Free energy of the Blume–Capel model on the Union Jack lattice with two types of bond

The infinite Union Jack lattice has sites A and B in each cell (x,y). With a bare letter meaning cell 0, the bonds of type 1 are the translates of A–A(1,0), A–B, A–B(−1,0), A–B(0,−1) and A–B(−1,−1); those of type 2 are the translates of A–A(0,1). Each site has a spin σ = +1, 0 or −1. The Boltzmann weight has a factor (5/6)^(σᵢσⱼ) for each bond of type 1, (1/5)^(σᵢσⱼ) for each bond of type 2 and 2^(σᵢ²) for each site. Z sums these weights on a box of N sites with free boundaries. Bound p = lim (ln Z)/N, which is −βf per site.

Bounds are rounded outwards (lower ones down, upper ones up). Gaps and percentages come from the printed numbers, unless stated otherwise.

Label sublattices by x + y mod 2, and give the states +, 0, − independent probabilities (1/648, 1/72, 319/324) on A₀; (319/324, 1/72, 1/648) on A₁; (2/5, 1/5, 2/5) on B. By Gibbs–Bogoliubov, p is at least any state's entropy plus its mean log weight, here 0.56981 − 0.48317 ln(5/6) − 0.48317 ln(1/5) + 0.89306 ln 2, so p ≥ 2.0545.

Order the sites by y, then x, then letter, and write the weight as a product of one factor W per site, which depends on that site and on a few earlier ones, its shield. Summing over the last site turns its W into a number R(shield), and so on backwards, so each site multiplies Z by between min R and max R. Moving a positive factor from some sites in one W to their translates in another leaves p unchanged, and can make R more even. Each site is numbered 0, and its shield 1, 2, … is the first k of its list, but always includes those before the semicolon, with which it interacts.
A: B(−1,0), A(−1,0), B(0,−1), A(0,−1), B(−1,−1); A(1,−1), B(1,−1), A(2,−1)
B: A; A(1,−1), B(1,−1), B(0,−1), B(−1,0), A(2,−1), A(−1,0), B(2,−1)
Shield states are listed up to reversing all spins.

With nothing moved, only the sites that interact with site 0 matter.
A: W = (5/6)^(σ₀σ₁ + σ₀σ₂ + σ₀σ₃ + σ₀σ₅) · (1/5)^(σ₀σ₄) · 2^(σ₀²). The 122 sums run from R(++−0−) = 2×2.000 + 1 = 5.000 to R(+++++) = 0.19 + 1 + 20.74 = 21.93.
B: W = (5/6)^(σ₀σ₁) · 2^(σ₀²), so R(+) = 5/3 + 1 + 12/5 = 76/15, R(0) = 2×2 + 1 = 5.
Hence, rounding outwards, 5.000 × 5 ≤ e^(2p) ≤ 21.93 × 76/15, and 1.609 ≤ p ≤ 2.356.

At k = 1, move factors from 4 of A to 0 of A; 4,5 of A to 0,1 of A and 3,4 of A to 0,1 of B.
A: W = (5/6)^(σ₀σ₂ + σ₀σ₃ + σ₀σ₅ + σ₄σ₅) · (1/5)^(σ₀σ₄) · 2^(2σ₀² − σ₄²) · (6/7)^(σ₃σ₄). The 122 sums run from R(++00−) = 2×4.000 + 1 = 9.000 to R(++++−) = 0.343 + 0.514 + 12.343 = 13.20.
B: W = (5/6)^(σ₀σ₁) · 2^(σ₀²) · (7/6)^(σ₀σ₁), so R(+) = 35/18 + 1 + 72/35 = 3151/630, R(0) = 2×2 + 1 = 5.
Hence, rounding outwards, 9.000 × 5 ≤ e^(2p) ≤ 13.20 × 3151/630, and 1.903 ≤ p ≤ 2.095.

Next, arbitrary moved factors are optimized for each side separately, the lower one by a local search. The upper bound is then the Markov entropy decomposition, which replaces the entropy per site by that of a site given its shield. Gaps are relative to Δ = p − 1.5607, the gain over uniformly random states, which is 0.496 at the midpoint of the best bounds.
k | shield states | p ≥ | p ≤ | gap/Δ | time
1 | 124 | 1.920 | 2.079 | 32% | 0.2 s
2 | 127 | 1.920 | 2.079 | 32% | 0.1 s
3 | 136 | 1.921 | 2.078 | 32% | 0.2 s
4 | 163 | 1.921 | 2.078 | 32% | 0.2 s
5 | 244 | 1.926 | 2.077 | 30% | 0.2 s
6 | 730 | 1.983 | 2.060 | 16% | 0.7 s
7 | 2,188 | 1.983 | 2.060 | 16% | 2 s
8 | 6,562 | 2.000 | 2.059 | 12% | 24 s

Adding A(1,−1) for A and A(2,−1) for B at k = 6 divides the gap by 2.0, while adding A(1,−1) for B at k = 2 doesn't change it to the digits shown. No lower bound in the table beats the product state's, so the result is 2.0545 ≤ p ≤ 2.059. The Bethe approximation, 2.0572, is not excluded by the bounds. At k = 5, the upper bound is 2.356 with nothing moved, 2.299 with one-site factors and 2.077 with pairs, as with all factors. Leaving one site that doesn't interact with site 0 out of a k = 5 shield raises the unrounded upper bound by these shares of Δ: for B, A(1,−1) 0.028%, B(1,−1) 0.12%, B(0,−1) 0.12%, B(−1,0) 0.20%.

The local distribution that attains the k = 8 upper bound has, uncertified, ⟨σᵢσⱼ⟩ = −0.187 on type 1, ⟨σᵢσⱼ⟩ = −0.941 on type 2 and ⟨σᵢ²⟩ = 0.890, against −0.193, −0.966 and 0.893 in the product state. With the weight 2^(σᵢ²) changed to w^(σᵢ²), w = 5/3 gives p ≤ 1.8976 and w = 12/5 gives p ≤ 2.2220. As p is convex in ln w, with slope ⟨σᵢ²⟩, chords to p ≥ 2.0545 prove 0.860 ≤ ⟨σᵢ²⟩ ≤ 0.919, averaged over sites.